A stack of two layers of electrons and holes

Fermions with the Coulomb interaction fill parallel planes, each with density 1/(πr_s²) and a neutralizing background in that plane, with no tunnelling. In Hartree units, we bound the ground-state energy per particle, ε, for d = 2, 4 and 8.

Layer | Height z | Charge | r_s | Flavours | Principal masses
1 | 0 | −1 | 3 | 6 | 2, 10
2 | d | 1 | 5 | 4 | 2, 10

Bounds on ε are rounded outwards (lower ones down, upper ones up). Gaps and the trial's gain come from the printed numbers.

A layer with ν flavours has kinetic energy at least t = 1/(ν m r_s²), and its Fermi sea has the exchange energy −8/(3π√ν r_s), with m the masses' geometric mean and exchange reduced by the ellipse. From above, each layer is independently a sea, a polarized sea or a crystal (a polarized determinant of Gaussians on a triangular lattice). Let x be its share of the particles.

Layer | Share x | t | Exchange | Best state | Kinetic | Potential
1 | 25/34 | 0.00414 | −0.111 | crystal | 0.0577 | −0.3247
2 | 9/34 | 0.00224 | −0.0816 | crystal | 0.0240 | −0.1988
So Σxt = 0.0036 and ε ≤ −0.242.

From below (Onsager, Lieb–Narnhofer), smear each charge of layer i, and its background, over a ball of radius Rᵢ, and let zᵢⱼ be the layers' distances. By Newton's theorem that can only lower repulsion, and leaves attraction alone if Rᵢ + Rⱼ ≤ zᵢⱼ. The smeared energy is positive, once the self-energies 3x/(5R) are added. A sheet's potential is −2πn|z|, so unsmearing the backgrounds costs xᵢ⟨|zᵢⱼ + h − h′| − zᵢⱼ⟩/r_s,j² for each ordered pair of layers, h and h′ being heights in their balls. Within a layer that's 18xR/(35r_s²). For hollow shells 3/5 and 18/35 become 1/2 and 2/3.

d = 2 | 1 | 2
R | 1.22 | 0.78
R/r_s | 0.41 | 0.16
self-energy | 0.3616 | 0.2036
own background | 0.0513 | 0.0042
Opposite charges about touch for 1–2 (1.22 + 0.78 ≤ 2). No two layers' balls overlap. So ε ≥ 0.0036 − 0.5652 − 0.0555, which certifies −0.618.

d = 4 | 1 | 2
R | 2.24 | 1.76
R/r_s | 0.75 | 0.35
self-energy | 0.1970 | 0.0902
own background | 0.0941 | 0.0096
Opposite charges about touch for 1–2 (2.24 + 1.76 ≤ 4). No two layers' balls overlap. So ε ≥ 0.0036 − 0.2872 − 0.1037, which certifies −0.388.

d = 8 | 1 | 2
R | 3.2 | 4.8
R/r_s | 1.1 | 0.96
self-energy | 0.1379 | 0.0331
own background | 0.1345 | 0.0261
Opposite charges about touch for 1–2 (3.2 + 4.8 ≤ 8). No two layers' balls overlap. So ε ≥ 0.0036 − 0.1710 − 0.1606, which certifies −0.328.

ε ≥ | d = 2 | d = 4 | d = 8
equal shells | −0.558 (R = 1) | −0.370 (R = 2) | −0.348 (R = 2.9)
unequal shells | −0.540 | −0.369 | −0.341
unequal balls | −0.618 | −0.388 | −0.328
best gap/0.246, the trial's gain over Σxt | 121% | 52% | 35%